Bounds on the charge gap of a C₁₂H₁₂ hydrocarbon with one square in the Hubbard model

The molecule is C₁₂H₁₂, with the SMILES C=CC(C=C)=CC=C1C=CC1=C. Its 12 carbons, numbered in that order, have one π orbital each, and the 12 bonds are 1–2–3–4–5, 6–7–…–12, 3–6 and 8–11. The Hamiltonian is H = −Σ tᵢⱼhᵢⱼ + U Σ nᵢ↑nᵢ↓, where hᵢⱼ = Σσ (c†ᵢσ cⱼσ + h.c.) hops along a bond. The hopping tᵢⱼ is 0.9 on 2–3, 3–4, 6–7, 8–9, 8–11 and 10–11, and 1.1 on the other bonds, with U = 6.

E(N) is the lowest energy of this finite lattice model with N π electrons and any spin. We bound Δ = E(13) + E(11) − 2E(12), the model's ionization energy less its electron affinity.

Bounds are rounded outwards (lower ones down, upper ones up). Differences and percentages come from the printed numbers.

The Hückel levels are ±2.2487, ±1.9417, ±1.1554, ±1.1000, ±0.7543 and ±0.4232, so 12 free electrons close a shell below a gap of 0.8464. Atom by atom, the frontier orbitals are (0.36, 0.14, −0.37, 0.14, 0.36, −0.37, 0.28, 0.41, −0.15, −0.39, −0.01, −0.02) at −0.4232 and (0.36, −0.14, −0.37, −0.14, 0.36, 0.37, 0.28, −0.41, −0.15, 0.39, −0.01, 0.02) at 0.4232. The graph is bipartite, so particle–hole symmetry gives E(13) = E(11) + 6.

energy | N = 11 | N = 12 | N = 13 | second difference
free electrons | −14.8234 | −15.2466 | −14.8234 | 0.8464
least interaction energy | 0 | 0 | 6 | 6
best determinant found (upper bounds) | −4.834 | −3.888 | 1.166 | 4.108
Lanczos vector (upper bounds) | −6.609 | −5.290 | −0.609 | 3.362

The Lanczos vectors have spins 1/2, 0 and 1/2. To prove Δ > 0, lower bounds on E(11) and E(13) must add up to more than 2×(−5.290) = −10.580. For each N we minimize ⟨H⟩ over moments for which ⟨A†B⟩ is a positive semidefinite matrix and ⟨A†(Σnᵢ − N)⟩ = 0, averaging over the symmetry (1↔5, 2↔4), and verify the dual solution in interval arithmetic. For N = 11 and 13 every multiplet has a member with total Sᶻ = ½, so that is fixed too. Rung 0 draws A and B from 1, cᵢσ, nᵢ, nᵢ↑nᵢ↓, cᵢ↑cᵢ↓ and the spins Sᵢ, and each later rung adds a family, all together with adjoints, spin-rotated images and i ↔ j.

rung | added | most moments | seconds | E(11) ≥ | E(12) ≥ | E(13) ≥ | Δ ≥ | Δ ≤
0 | – | 648 | 1.6 | −14.824 | −15.247 | −8.824 | −13.068 | 23.276
1 | nᵢ↓cᵢ↑ on the 12 atoms | 932 | 2.4 | −8.175 | −6.296 | −2.175 | 0.230 | 5.374
2 | Sᶻᵢcⱼ↑ + S⁻ᵢcⱼ↓ on the 12 bonds | 1997 | 12 | −7.350 | −5.683 | −1.350 | 1.880 | 4.148
3 | Sᶻᵢcₖ↑ + S⁻ᵢcₖ↓ on the 13 pairs i, k two bonds apart | 3897 | 60 | −7.124 | −5.456 | −1.124 | 2.332 | 3.694
4 | Sᵢ×Sⱼ on the 12 bonds | 4052 | 91 | −7.123 | −5.446 | −1.123 | 2.334 | 3.674

Rung 1 is the first to prove Δ > 0. By the last, 12 electrons are favoured over both 11 and 13 for every chemical potential between −5.290 + 7.123 = 1.833 and −1.123 + 5.290 = 4.167. From rung 2 on, the interaction provably widens the free gap of 0.8464. Rung 3 shows that the determinants' 4.108 is too high. The last brackets on the three energies are 0.514, 0.156 and 0.514 wide, which makes that on Δ 1.340 wide, or 40% of the trial states' |Δ|.

Rung 2 gives these bounds when it is told less about the sector.

rung 2 with | E(11) ≥ | E(12) ≥ | E(13) ≥ | Δ ≥ | Δ ≤
no condition on Sᶻ | −7.399 | −5.683 | −1.399 | 1.782 | 4.148
only ⟨Σnᵢ⟩ = N | −7.399 | −5.683 | −1.399 | 1.782 | 4.148

These are some of the last rung's uncertified moments, with the symmetry-averaged trial states' in brackets.

moment | N = 11 | N = 12 | N = 13
⟨n₁⟩ | 0.956 (0.953) | 1.000 (1.000) | 1.044 (1.047)
⟨n₂⟩ | 0.935 (0.933) | 1.000 (1.000) | 1.065 (1.067)
⟨n₃⟩ | 0.862 (0.814) | 1.000 (1.000) | 1.138 (1.186)
⟨n₆⟩ | 0.886 (0.836) | 1.000 (1.000) | 1.114 (1.164)
⟨n₇⟩ | 0.888 (0.853) | 1.000 (1.000) | 1.112 (1.147)
⟨n₈⟩ | 0.881 (0.855) | 1.000 (1.000) | 1.119 (1.145)
⟨n₉⟩ | 0.912 (0.954) | 1.000 (1.000) | 1.088 (1.046)
Σ⟨nᵢ↑nᵢ↓⟩ | 0.546 (0.596) | 0.723 (0.712) | 1.546 (1.596)

For other values of U rung 2 gives:

U | E(11) | E(12) | E(13) | Δ ≥ | trial Δ | Δ ≤
1 | [−12.626, −12.549] | [−12.561, −12.504] | [−11.626, −11.549] | 0.756 | 0.910 | 1.024
2 | [−10.945, −10.712] | [−10.434, −10.267] | [−8.945, −8.712] | 0.644 | 1.110 | 1.444
4 | [−8.698, −8.147] | [−7.483, −7.141] | [−4.698, −4.147] | 0.886 | 1.988 | 2.672
8 | [−6.483, −5.648] | [−4.528, −4.148] | [1.517, 2.352] | 3.330 | 5.000 | 5.760
16 | [−4.898, −3.971] | [−2.430, −2.178] | [11.102, 12.029] | 10.560 | 12.414 | 12.918